Free energy of the spin-½ transverse-field Ising antiferromagnet on the hyperhoneycomb lattice at T = 2

The infinite hyperhoneycomb lattice has sites A, B, C and D in each cell (x,y,z). The bonds are A–B, A–B(0,−1,0), A–D(0,0,−1), B–C, C–D, C–D(−1,0,0) and their translates, where a bare letter means cell 0. Each site has Pauli matrices X, Y, Z, and H is the sum of XᵢXⱼ over bonds and −Zᵢ over sites. Bound f = −T ln tr e^(−H/T) per site.

Bounds are rounded outwards (lower ones down, upper ones up). Gaps and their scale Δ come from the printed numbers, and Δ is rounded up.

Cover the lattice with copies of a tile of N sites. The product of their Gibbs states gives Nf ≤ −T ln tr e^(−H_tile/T) + ⟨cut bonds⟩ (Gibbs–Bogoliubov). For a lower bound, put bonds related by H's symmetries in one class, and divide each coupling in the tile by the share of its class that the tiles keep. H is then the mean of that tiling's symmetric images, and as f is concave in H, Nf is at least the scaled tile's free energy.

The tile 1 = A, 2 = B, 3 = C, 4 = D has these levels.
even number of ↓: −4.759, −2.064, −1, −0.305, 0.305, 1, 2.064, 4.759
odd number of ↓: −4.064, −2.759, −1.695, −1, 1, 1.695, 2.759, 4.064
With them unrounded, the trace is e^(2.38) + e^(2.03) + e^(1.38) + e^(1.03) + e^(0.85) + … ≈ 35.335, and the cut bonds average zero, so f ≤ −1.7824. Scaling 1–2, 2–3, 3–4 by 2 makes the trace e^(3.43) + e^(3.33) + e^(1.83) + e^(1.73) + e^(1.09) + … ≈ 82.10, so f ≥ −2.2040.

These are the bounds from the most compact tiles found, with times that leave out that search.
N | bonds kept | f ≥ | f ≤ | time
4 | 3 of 6 | −2.2040 | −1.7824 | 0.01 s
8 | 7 of 12 | −2.1405 | −1.8087 | 0.04 s

Now order the sites by z, then y, then x, then letter. Give each a shield, a few earlier sites, and let h be its bonds to earlier sites plus its field. By strong subadditivity, f is at least the mean over sites of ⟨h⟩ − T[S(site and shield) − S(shield)]. Each term alone is at least −T ln λmax(R), where R is e^(−h/T) traced over the site.
A has the earlier neighbours B(0,−1,0), D(0,0,−1), and R has eigenvalues 2.255 (×2), 3.386 (×2). Its shield then grows by D(−1,0,0), D(0,1,−1).
B has the earlier neighbour A, and R = 2.521. Its shield then grows by D(−1,0,0), D(0,1,−1), D(0,2,−1).
C has the earlier neighbours B, D(−1,0,0), and R has eigenvalues 2.255 (×2), 3.386 (×2). Its shield then grows by D(0,−1,0), D(1,1,−1).
D has the earlier neighbour C, and R = 2.521. Its shield then grows by D(0,−1,0), D(1,1,−1), B(1,−1,0).
So −(1/2) ln(3.386 × 2.521 × 3.386 × 2.521) gives f ≥ −2.15. The Markov entropy decomposition instead minimizes that mean over density matrices that agree wherever their images under H's symmetries overlap, with shields grown to k sites. Its gap to the best tiling's f ≤ −1.8087 is given relative to Δ = 0.574, the most that the best lower bound lets f lie below −T ln 2.
k | unknown averages | f ≥ | gap/Δ | time
1 | 17 | −2.0715 | 46% | 0.2 s
2 | 40 | −2.0167 | 36% | 0.2 s
3 | 226 | −1.9870 | 31% | 0.6 s
4 | 949 | −1.9602 | 26% | 4 s

These are some uncertified averages in the density matrices that attain those bounds, with a dash where none of them holds the sites.
average | k = 1 | k = 2 | k = 4
⟨XX⟩ on A, B | −0.569 | −0.543 | −0.482
⟨XX⟩ on A, D(0,0,−1) | −0.573 | −0.548 | −0.474
⟨Z⟩ on A | 0.336 | 0.349 | 0.363
⟨XX⟩ on B(0,−1,0), D(0,0,−1) | 0.892 | 0.544 | 0.317
⟨XX⟩ on A, D(−1,0,0) | – | −0.885 | −0.318
⟨XX⟩ on D, D(0,−1,0) | – | 0 | 0.255
⟨XX⟩ on C, D(0,−1,0) | – | 0 | −0.407

With translations as the only lattice symmetry, k = 3 gives −1.9986. For comparison, the high-temperature series −T ln 2 − (5/4)T⁻¹ + (17/24)T⁻³ is no bound. It is set beside the bounds on f here.
T | k = 3 ≥ | tiles ≤ | series
8 | −5.702 | −5.661 | −5.700
4 | −3.084 | −3.000 | −3.074
2 | −1.987 | −1.808 | −1.923
1 | −1.698 | −1.378 | −1.235
1/2 | −1.673 | −1.267 | 2.820